Free fermions in disguise: an open chain of seven spins with multi-spin terms

Each site has a spin ½ with Pauli matrices X, Y, Z, and a string is a product of these. Enclose the lowest eigenvalue E₀ of
  (a) H = −2X₁ − 2Z₁X₂ − Z₁Z₂X₃ − 2Z₂Z₃X₄ − Z₄X₅ − Z₄Z₅X₆ − Z₅Z₆X₇
  (b) H = −X₁ − Z₁X₂ − Z₁Z₂X₃ − Z₂Z₃X₄ − Z₄X₅ − Z₄Z₅X₆ − Z₅Z₆X₇
  (c) H = −X₁ − 2Z₁X₂ − 2Z₁Z₂X₃ − Z₂Z₃X₄ − Z₄X₅ − 2Z₄Z₅X₆ − 2Z₅Z₆X₇
  (d) H = −2X₁ − Z₁X₂ − Z₁Z₂X₃ − 2Z₂Z₃X₄ − 2Z₄X₅ − Z₄Z₅X₆ − 2Z₅Z₆X₇

Bounds, including intermediate ones, are rounded outwards (lower ones down, upper ones up). Percentages come from the rounded numbers as printed.

(a) A sum Σ aP of mutually anticommuting strings squares to Σ a², so it is at least −√(Σ a²). Splitting the terms into such groups,
  −2X₁ − 2Z₁X₂ − Z₁Z₂X₃ ≥ −√(4 + 4 + 1) = −3
  −2Z₂Z₃X₄ − Z₄X₅ − Z₄Z₅X₆ ≥ −√(4 + 1 + 1) = −√6
  −Z₅Z₆X₇ ≥ −1
and E₀ ≥ −4 − √6 ≥ −6.4495.

Among earlier terms, the j-th anticommutes with just those from number k on, where k = 1, 1, 2, 4, 4, 5 for j = 2 to 7. As k never falls, the anticommutation graph is a unit interval graph, with no claw and no chordless cycle beyond triangles. By the theorem of Fendley and of Elman, Chapman and Flammia, the levels are then all the sums Σ ±ε, where the 1/ε² are the roots of Q(u), the sum over commuting subsets of terms of Π(−u·coefficient²). Let Qⱼ be Q for the first j terms. A subset either omits the j-th term or omits its neighbours. From Q₀ = 1,
  Q₁ = Q₀ − 4uQ₀ = 1 − 4u
  Q₂ = Q₁ − 4uQ₀ = 1 − 8u
  Q₃ = Q₂ − uQ₀ = 1 − 9u
  Q₄ = Q₃ − 4uQ₁ = 1 − 13u + 16u²
  Q₅ = Q₄ − uQ₃ = 1 − 14u + 25u²
  Q₆ = Q₅ − uQ₃ = 1 − 15u + 34u²
  Q₇ = Q₆ − uQ₄ = 1 − 16u + 47u² − 16u³
So x = ε² is a root of x³ − 16x² + 47x − 16:
  0.62 < ε < 0.63, where it goes from about −0.24 to 0.20
  1.82 < ε < 1.83, where it goes from about 0.47 to −0.49
  3.5 < ε < 3.51, where it goes from about −3.0 to 4.5

Hence E₀ ≥ −0.63 − 1.83 − 3.51 = −5.97 and E₀ ≤ −5.940, with a gap of at least 1.24 to the next distinct level. Numerically (uncertified) E₀ ≈ −5.9545, so the first bound was 8.3% too low.

(b) Grouping the terms,
  −Z₁X₂ − Z₁Z₂X₃ − Z₂Z₃X₄ ≥ −√(1 + 1 + 1) = −√3
  −Z₄X₅ − Z₄Z₅X₆ − Z₅Z₆X₇ ≥ −√(1 + 1 + 1) = −√3
  −X₁ ≥ −1
and E₀ ≥ −1 − 2√3 ≥ −4.4642.

From Q₀ = 1,
  Q₁ = Q₀ − uQ₀ = 1 − u
  Q₂ = Q₁ − uQ₀ = 1 − 2u
  Q₃ = Q₂ − uQ₀ = 1 − 3u
  Q₄ = Q₃ − uQ₁ = 1 − 4u + u²
  Q₅ = Q₄ − uQ₃ = 1 − 5u + 4u²
  Q₆ = Q₅ − uQ₃ = 1 − 6u + 7u²
  Q₇ = Q₆ − uQ₄ = 1 − 7u + 11u² − u³
So x = ε² is a root of x³ − 7x² + 11x − 1:
  0.31 < ε < 0.32, where it goes from about −0.0067 to 0.054
  1.48 < ε < 1.49, where it goes from about 0.019 to −0.14
  2.17 < ε < 2.18, where it goes from about −0.0044 to 0.51

Hence E₀ ≥ −0.32 − 1.49 − 2.18 = −3.99 and E₀ ≤ −3.960, with a gap of at least 0.62 to the next distinct level. Numerically E₀ ≈ −3.9624, so the first bound was 13% too low.

(c) Grouping the terms,
  −2Z₁X₂ − 2Z₁Z₂X₃ − Z₂Z₃X₄ ≥ −√(4 + 4 + 1) = −3
  −Z₄X₅ − 2Z₄Z₅X₆ − 2Z₅Z₆X₇ ≥ −√(1 + 4 + 4) = −3
  −X₁ ≥ −1
and E₀ ≥ −7.

From Q₀ = 1,
  Q₁ = Q₀ − uQ₀ = 1 − u
  Q₂ = Q₁ − 4uQ₀ = 1 − 5u
  Q₃ = Q₂ − 4uQ₀ = 1 − 9u
  Q₄ = Q₃ − uQ₁ = 1 − 10u + u²
  Q₅ = Q₄ − uQ₃ = 1 − 11u + 10u²
  Q₆ = Q₅ − 4uQ₃ = 1 − 15u + 46u²
  Q₇ = Q₆ − 4uQ₄ = 1 − 19u + 86u² − 4u³
So x = ε² is a root of x³ − 19x² + 86x − 4:
  0.21 < ε < 0.22, where it goes from about −0.24 to 0.12
  2.7 < ε < 2.71, where it goes from about 0.62 to −1.1
  3.41 < ε < 3.42, where it goes from about −0.76 to 2.7

Hence E₀ ≥ −0.22 − 2.71 − 3.42 = −6.35 and E₀ ≤ −6.320, with a gap of at least 0.42 to the next distinct level. Numerically E₀ ≈ −6.3327, so the first bound was 11% too low.

(d) Grouping the terms,
  −Z₁X₂ − Z₁Z₂X₃ − 2Z₂Z₃X₄ ≥ −√(1 + 1 + 4) = −√6
  −2Z₄X₅ − Z₄Z₅X₆ − 2Z₅Z₆X₇ ≥ −√(4 + 1 + 4) = −3
  −2X₁ ≥ −2
and E₀ ≥ −5 − √6 ≥ −7.4495.

From Q₀ = 1,
  Q₁ = Q₀ − 4uQ₀ = 1 − 4u
  Q₂ = Q₁ − uQ₀ = 1 − 5u
  Q₃ = Q₂ − uQ₀ = 1 − 6u
  Q₄ = Q₃ − 4uQ₁ = 1 − 10u + 16u²
  Q₅ = Q₄ − 4uQ₃ = 1 − 14u + 40u²
  Q₆ = Q₅ − uQ₃ = 1 − 15u + 46u²
  Q₇ = Q₆ − 4uQ₄ = 1 − 19u + 86u² − 64u³
So x = ε² is a root of x³ − 19x² + 86x − 64:
  0.96 < ε < 0.97, where it goes from about −0.097 to 0.93
  2.34 < ε < 2.35, where it goes from about 1.4 to −0.10
  3.54 < ε < 3.55, where it goes from about −2.1 to 3.7

Hence E₀ ≥ −0.97 − 2.35 − 3.55 = −6.87 and E₀ ≤ −6.840, with a gap of at least 1.92 to the next distinct level. Numerically E₀ ≈ −6.8539, so the first bound was 8.7% too low.